Sturmian bounds for He₂H₁₀¹³⁺ as an eclipsed pentagonal dumbbell

Nucleus 1 (charge 2) is at (0,0,0.5); nucleus 2 (charge 2) is at (0,0,−0.5); nuclei 3–7 (charge 1) are at height z = 1, 0.85 from the z axis, at azimuths 0°, 72°, …, 288°; nuclei 8–12 (charge 1) are at height z = −1, 0.85 from the z axis, at azimuths 0°, 72°, …, 288°. They are held fixed. An electron in ℝ³, at distances r₁, …, r₁₂ from them, has H = −½Δ − 2/r₁ − 2/r₂ − 1/r₃ − … − 1/r₁₂ in atomic units. We enclose its ground energy E.

Bounds are rounded outwards (lower ones down, upper ones up), and the ratios Mv/v up for E's lower bound and down for its upper one. Gaps and percentages of −E come from the printed bounds.

The point group D₅h makes the sites within {1,2} and {3–12} equivalent. The table gives the distances Rᵢⱼ, the potential of the other charges Zⱼ, and ⟨H⟩ (rounded up) in each nucleus's own 1s orbital. Distances, overlaps and matrices are shown rounded, but used unrounded.
site | to 1,2 | to 3–12 | Σ Zⱼ/Rᵢⱼ | 1s energy
1 | 1 | 0.986 (×5), 1.72 (×5) | 9.97 | −11.5
3 | 0.986, 1.72 | 0.999 (×2), 1.62 (×2), 2, 2.24 (×2), 2.57 (×2) | 8.60 | −7.69
Site 1 gives E ≤ −11.5, and merging all 14 units of charge gives E ≥ −98.

In the inner product of −½Δ + k²/2, k/rᵢ = Σₙ Pᵢₙ/n, where Pᵢₙ projects on the n² Sturmians of shell n about site i (hydrogen orbitals, all with exponent k). So H ≥ −k²/2 exactly when K = Σ ZᵢPᵢₙ/n is at most k (Birman–Schwinger). Past shell N, replacing 1/n by 1/(N+1) raises K and gives a lower bound on E, while replacing it by 0 gives an upper bound. As Σₙ Pᵢₙ = 1, either leaves a finite matrix.

For N = 1, K ≤ 7 + ½Σ ZᵢPᵢ₁, and that sum's nonzero eigenvalues are those of Mᵢⱼ = S(Rᵢⱼ)Zⱼ, with the overlap S(R) = (1+kR)e^(−kR). For a positive v, the top one lies between the least and greatest (Mv)ᵢ/vᵢ (Collatz–Wielandt). At k = 8.1, S(0.986) = 0.0031, S(0.999) = 0.0028, S(1) = 0.0028 and the rest are under 0.0005. With v = 1 the greatest ratio is 2.021. So K ≤ 7 + 2.021/2 ≤ 8.1, and E ≥ −32.805.
For the upper bound, K ≥ Σ ZᵢPᵢ₁. At k = 2.9, S(0.986) = 0.221, S(0.999) = 0.215, S(1) = 0.215, S(1.62) = 0.052, S(1.72) = 0.040, S(2) = 0.021, S(2.24) = 0.011 and S(2.57) = 0.0049. Here are M, with its columns summed over equivalent sites, and a v:
M | 1,2 | 3–12 | v | Mv/v
1 | 2.429 | 1.308 | 8 | 2.919
3 | 0.523 | 1.588 | 3 | 2.982
So K reaches 2.919 ≥ 2.9, and E ≤ −4.205.

More shells, with k tuned, give these bounds in interval arithmetic. Only functions invariant under D₅h are needed, as the ground state is positive.
N | functions | tail 14/(N+1) | lower | upper | gap/(−E) | time
1 | 2 | 7 | −32.1 | −4.2 | 229% | 20 ms
2 | 7 | 14/3 | −18.3 | −6.5 | 97% | 10 ms
3 | 16 | 7/2 | −13.9 | −8.7 | 43% | 10 ms
4 | 30 | 14/5 | −12.8 | −10.4 | 20% | 20 ms
6 | 78 | 2 | −12.30 | −11.94 | 3.0% | 20 ms
8 | 162 | 14/9 | −12.24 | −12.13 | 0.90% | 40 ms
12 | 473 | 14/13 | −12.215 | −12.185 | 0.25% | 0.2 s
16 | 1040 | 14/17 | −12.209 | −12.195 | 0.11% | 1.3 s
20 | 1940 | 2/3 | −12.2062 | −12.1994 | 0.056% | 4.4 s
From N = 12 to 20 the gap falls like N^−2.9. The upper bound passes site 1's −11.5 by N = 6. An uncertified Ritz calculation in 570 Gaussians gives −12.2035.

A cut only misprices the weight beyond it. Here, uncertified, are the N = 20 trial state's weights ⟨Pᵢₙ⟩ in percent, the Gaussians' ⟨1/rᵢ⟩ = −∂E/∂Zᵢ, and the same derivative of the N = 2 lower bound.
site | n=1 | 2 | 3 | 4 | 5 | 6 | n>6 | ⟨1/rᵢ⟩ | at N=2
1 | 32.7 | 28.7 | 19.7 | 13.2 | 4.1 | 0.6 | 1.0 | 1.74 | 3.89
3 | 1.2 | 7.1 | 20.8 | 29.6 | 21.3 | 10.7 | 9.3 | 0.785 | 1.94
So ⟨−½Δ⟩ ≈ −12.20 + 4×1.74 + 10×0.785 ≈ 2.6. Cutting only some sites from 12 shells to 2 drops the lower bound from −12.22 to −16.79 for {3–12} (37% of −E) and −12.50 for {1,2} (2.3%).

Multiplying every length by t, at N = 12, with the nuclear repulsion U ≥ 62.93/t:
t | E | gap/(−E) | E + U at least
0.25 | [−33.9962, −33.9890] | 0.021% | 217
0.5 | [−20.838, −20.825] | 0.062% | 105
0.75 | [−15.293, −15.273] | 0.13% | 68.6
1 | [−12.215, −12.185] | 0.25% | 50.7
1.25 | [−10.254, −10.212] | 0.41% | 40.0
1.5 | [−8.901, −8.840] | 0.69% | 33.0
2 | [−7.18, −7.05] | 1.8% | 24.2
E rises with t (Lieb–Simon), so each row's lower bound holds out to the next, starting from −98 at t = 0. That keeps E + U above He⁺'s −2 for all t ≤ 2.